A ladder of bounds on the lowest ¹A₁, ³A₁ and ³E levels of BeH₆⁸⁺ (centred octahedron, R = 1 bohr)

Two electrons move in the continuum around fixed nuclei: Be and H(2) are the poles of a regular octahedron and H(3), H(4), H(5) and H(6) go round its equator, all at a distance R from H(1) at its centre, where R = 1. In atomic units Ĥ = h₁ + h₂ + 1/r₁₂, with h = −∇²/2 − 1/r_H(1) − 4/r_Be − 1/r_H(2) − 1/r_H(3) − 1/r_H(4) − 1/r_H(5) − 1/r_H(6). Energies omit the nuclear repulsion, 5·1/1 + 4/1 + 8·1/1.4142 + 4·4/1.4142 + 2·1/2 + 4/2 ≈ 28.971. The point group is C4v, with H(1) at (0, 0, −0.30), Be at (0, 0, 0.70), H(2) at (0, 0, −1.30) and H(3) at (1.00, 0, −0.30) and the others placed by symmetry. In each of the sectors ¹A₁ (totally symmetric), ³A₁ and ³E (transforming like x), the levels are E₀ ≤ E₁ ≤ …, with each multiplet counted once. Enclose E₀.

Bounds are rounded outwards (lower ones and ρ down, upper ones up). Percentage gaps come from the printed numbers.

The simplest bound unites the centres. With the hydrogen-like g_A = −∇²/2 − 10/r_A, h = (1/10)g_H(1) + (2/5)g_Be + (1/10)g_H(2) + (1/10)g_H(3) + (1/10)g_H(4) + (1/10)g_H(5) + (1/10)g_H(6), so dropping the repulsion and filling each g's shells gives at least −100 for singlets (1s²) and −62.5 for triplets (1s 2s). The states of h below −4 are counted by the eigenvalues above 1 of its Birman–Schwinger kernel. Expanding that in 1428 Sturmians, with a bound on the rest, shows that eigenvalue number 12 is at most 0.946, so there are only 11: 5×a₁ + 2×e + b₁ + b₂. Gaussian orbitals |i⟩ approximate those, and 2×e + 4×a₁ + b₁ + b₂ more, marked °, allow for correlation. Bounds on their residuals prove h ≥ Σ eᵢ|i⟩⟨i| − 4(1 − P), where P projects on all 21. These are the main ones used below, with their radius about the centre of charge, their mean inverse distance from each kind of centre (which shows where they sit) and their e:

orbital | √⟨r²⟩ | ⟨1/r_H(1)⟩ | ⟨1/r_Be⟩ | ⟨1/r_H(2)⟩ | ⟨1/r_H(3)⟩ | e
1a₁ | 0.783 | 1.07 | 3.92 | 0.52 | 0.73 | −12.402
2a₁ | 0.865 | 1.82 | 1.16 | 0.93 | 0.97 | −8.090
1e | 1.11 | 1.03 | 0.99 | 0.64 | 0.90 | −6.510
3a₁ | 1.34 | 1.04 | 0.88 | 1.40 | 0.74 | −5.382
4a₁ | 1.5 | 0.86 | 1.04 | 0.50 | 0.66 | −5.249
2e | 1.4 | 0.82 | 0.94 | 0.65 | 0.74 | −4.756
5a₁ | 1.7 | 0.91 | 0.86 | 0.56 | 0.63 | −4.254
3e° | 1.4 | 0.99 | 0.91 | 0.59 | 0.78 | −3.412
4e° | 1.4 | 0.85 | 1.53 | 0.57 | 0.72 | −2.345

¹A₁ has 9·10/2 (a₁⊗a₁) + 4·5/2 (e⊗e) + 2·3/2 (b₁⊗b₁) + 2·3/2 (b₂⊗b₂) = 61 configurations. ³A₁ has 9·8/2 (a₁⊗a₁) + 4·3/2 (e⊗e) + 2·1/2 (b₁⊗b₁) + 2·1/2 (b₂⊗b₂) = 44 configurations. ³E has 9·4 (a₁⊗e) + 4·2 (e⊗b₁) + 4·2 (e⊗b₂) = 52 configurations. Without repulsion a configuration has its bare energy, the sum of its e. A state with an electron outside P is only known to lie above −12.402 − 4 = −16.402, a ceiling on every bound from these orbitals. Bazley's projection restores part of the repulsion: by Cauchy–Schwarz, 1/r₁₂ is at least the operator that is (Q r₁₂ Q)⁻¹ on a set Q of configurations and 0 elsewhere, so that replacement lowers every level.

Alone in Q, a configuration is lifted by 1/⟨r₁₂⟩, which is less than its true ⟨1/r₁₂⟩, while the others stay at their bare energies. The lowest few are:

sector | configuration | bare | ⟨r₁₂⟩ | bare + 1/⟨r₁₂⟩ | ⟨1/r₁₂⟩
¹A₁ | (1a₁)² | −12.402 − 12.402 = −24.804 | 0.5618 | −23.02 | 2.45
¹A₁ | 1a₁ 2a₁ | −12.402 − 8.090 = −20.492 | 1.161 | −19.63 | 1.17
¹A₁ | 1a₁ 3a₁ | −12.402 − 5.382 = −17.784 | 1.649 | −17.18 | 0.882
¹A₁ | 1a₁ 4a₁ | −12.402 − 5.249 = −17.651 | 1.321 | −16.89 | 1.02
³A₁ | 1a₁ 2a₁ | −12.402 − 8.090 = −20.492 | 1.250 | −19.69 | 0.916
³A₁ | 1a₁ 3a₁ | −12.402 − 5.382 = −17.784 | 1.683 | −17.19 | 0.748
³A₁ | 1a₁ 4a₁ | −12.402 − 5.249 = −17.651 | 1.355 | −16.91 | 0.869
³A₁ | 1a₁ 5a₁ | −12.402 − 4.254 = −16.656 | 1.659 | −16.05 | 0.732
³E | 1a₁ 1e | −12.402 − 6.510 = −18.912 | 1.268 | −18.12 | 0.919
³E | 1a₁ 2e | −12.402 − 4.756 = −17.158 | 1.463 | −16.47 | 0.850
³E | 1a₁ 3e° | −12.402 − 3.412 = −15.814 | 1.493 | −15.14 | 0.843
³E | 1a₁ 4e° | −12.402 − 2.345 = −14.747 | 1.331 | −14.00 | 1.13

With Q made of all configurations of the lowest orbitals (46 s in all), each sector's first two levels are bounded as follows:

orbitals | size of Q in ¹A₁ | E₀ ≥ | E₁ ≥ | size of Q in ³A₁ | E₀ ≥ | E₁ ≥ | size of Q in ³E | E₀ ≥ | E₁ ≥
1 | 1 | −23.025 | −20.492 | 0 | −20.492 | −17.784 | 0 | −18.912 | −17.158
2 | 3 | −22.978 | −19.583 | 1 | −19.693 | −17.784 | 0 | −18.912 | −17.158
4 | 4 | −22.974 | −19.578 | 1 | −19.693 | −17.784 | 2 | −18.123 | −17.158
5 | 7 | −22.962 | −19.530 | 3 | −19.664 | −17.651 | 3 | −18.123 | −17.158
8 | 13 | −22.930 | −19.523 | 7 | −19.654 | −17.156 | 8 | −18.096 | −16.434
11 | 20 | −22.911 | −19.512 | 11 | −19.648 | −17.154 | 14 | −18.093 | −16.432
16 | 44 | −22.856 | −19.460 | 31 | −19.627 | −17.094 | 30 | −18.067 | −16.429
21 | 61 | −22.743 | −19.441 | 44 | −19.616 | −17.088 | 52 | −18.048 | ceiling

For a normalized ψ of K symmetrized correlated Gaussians, λ = ⟨Ĥ⟩ is an upper bound and r = (Ĥ − λ)ψ is the residual. If λ < ρ ≤ E₁, then (Ĥ − E₀)(Ĥ − ρ) ≥ 0, which gives Temple's E₀ ≥ λ − ‖r‖²/(ρ − λ). Even with half its kinetic energy, h is certified to stay above −24. So with T the electrons' kinetic energy and any s > 0, Ĥ + c ≥ (T + s)/2 for c = 48 + s/2. Dividing the product by Ĥ + c discounts the residual's short wavelengths, and gives the weighted bound E₀ ≥ λ − μ(ρ + c)/(ρ − λ) for a certified μ ≥ 2⟨r|(T + s)⁻¹|r⟩. Both norms are rounded up far enough to cover the rounding of λ.

¹A₁ has ρ = −19.441, s = 10 and c = 53:

K | λ | ‖r‖² | μ | Temple's bound | weighted bound | seconds
1 | −21.074 | 129 | 2.48 | −100.1 | −72.040 | 0.1
2 | −22.138 | 116 | 0.751 | −65.2 | −31.483 | 0.2
4 | −22.403 | 82.8 | 0.239 | −50.4 | −25.111 | 0.5
8 | −22.500 | 44.2 | 0.0584 | −37.0 | −23.141 | 1.3
16 | −22.522 | 24.0 | 0.0114 | −30.32 | −22.647 | 3.8
32 | −22.5271 | 9.98 | 0.00162 | −25.77 | −22.5448 | 12
64 | −22.52775 | 3.32 | 0.000165 | −23.61 | −22.52955 | 42

In the last row ρ − λ = 3.08675, so the weighted bound subtracts 0.000165·33.559/3.08675 ≤ 0.00180.

³A₁ has ρ = −17.088, s = 10 and c = 53:

K | λ | ‖r‖² | μ | Temple's bound | weighted bound | seconds
1 | −18.291 | 81.7 | 2.01 | −86.3 | −78.294 | 0.1
2 | −19.268 | 78.4 | 0.590 | −55.3 | −28.988 | 0.3
4 | −19.475 | 54.9 | 0.199 | −42.5 | −22.469 | 0.6
8 | −19.558 | 37.1 | 0.0752 | −34.6 | −20.652 | 1.3
16 | −19.590 | 19.6 | 0.0225 | −27.43 | −19.913 | 3.8
32 | −19.6000 | 9.01 | 0.00404 | −23.19 | −19.6578 | 11
64 | −19.60166 | 4.23 | 0.000476 | −21.29 | −19.60847 | 41

In the last row ρ − λ = 2.51366, so the weighted bound subtracts 0.000476·35.912/2.51366 ≤ 0.00681.

³E has ρ = −16.402, s = 10 and c = 53:

K | λ | ‖r‖² | μ | Temple's bound | weighted bound | seconds
2 | −17.701 | 72.0 | 0.570 | −73.2 | −33.761 | 0.2
4 | −17.909 | 51.6 | 0.181 | −52.2 | −22.305 | 0.4
8 | −18.000 | 24.2 | 0.0487 | −33.2 | −19.116 | 0.9
16 | −18.022 | 12.9 | 0.0158 | −25.99 | −18.379 | 2.4
32 | −18.0295 | 8.66 | 0.00293 | −23.36 | −18.0954 | 7.9
64 | −18.0307 | 4.27 | 0.000501 | −20.66 | −18.0420 | 26
128 | −18.03089 | 1.50 | 9.12×10⁻⁵ | −18.952 | −18.03294 | 87

In the last row ρ − λ = 1.62889, so the weighted bound subtracts 9.12×10⁻⁵·36.598/1.62889 ≤ 0.00205.

Here are the lower bounds together. In brackets is each one's gap to the best upper bound, relative to the ionization energy (the ion's ground energy, from a separate trial function, less this level's upper bound: −12.401 + 22.527 = 10.126 for ¹A₁, −12.401 + 19.601 = 7.200 for ³A₁, −12.401 + 18.030 = 5.629 for ³E).

method | ¹A₁ | ³A₁ | ³E
united centres | −100 (765%) | −62.5 (596%) | −62.5 (790%)
bare | −24.804 (22%) | −20.492 (12%) | −18.912 (16%)
Bazley, one configuration | −23.025 (4.9%) | −19.693 (1.3%) | −18.124 (1.7%)
Bazley, 21 orbitals | −22.743 (2.1%) | −19.616 (0.20%) | −18.048 (0.30%)
Temple | −23.61 (11%) | −21.29 (23%) | −18.952 (16%)
weighted | −22.52955 (0.018%) | −19.60847 (0.095%) | −18.03294 (0.036%)
E₀ ∈ | [−22.52955, −22.52775] | [−19.60847, −19.60166] | [−18.03294, −18.03089]

³A₁ − ¹A₁ is in [2.91928, 2.92789], and the first row whose bound on ³A₁ proves that order is "bare". ³E − ¹A₁ is in [4.49481, 4.49866], and the first row whose bound on ³E proves that order is "bare". Adding at least 28.970 for the centres puts ¹A₁ above 6.440, at least 20.037 above separated ground-state Be²⁺ + H⁺ + H⁺ + H⁺ + H⁺ + H⁺ + H⁺ (at most −(4 − 5/16)² ≤ −13.597, by a screened 1s² trial function). Adding at least 28.970 for the centres puts ³A₁ above 9.361, at least 17.861 above separated ground-state Be³⁺ + H + H⁺ + H⁺ + H⁺ + H⁺ + H⁺ (−8 − 1/2 = −8.5). The lowest triplet is ³A₁, as the same methods give ³E ≥ −18.03294, ³B₁ ≥ −16.442 and at least −16.402 in every other sector. The last trial functions have these means, which are not bounds (Σ runs over the electrons, and equivalent centres are averaged):

state | kinetic energy | r₁₂ | 1/r₁₂ | Σ1/r_H(1) | Σ1/r_Be | Σ1/r_H(2) | Σ1/r_H(3)
¹A₁ | 13.092 | 0.651 | 2.100 | 2.204 | 7.136 | 1.055 | 1.479
³A₁ | 10.612 | 1.32 | 0.861 | 2.818 | 4.993 | 1.492 | 1.699
³E | 10.131 | 1.37 | 0.841 | 2.078 | 4.793 | 1.176 | 1.644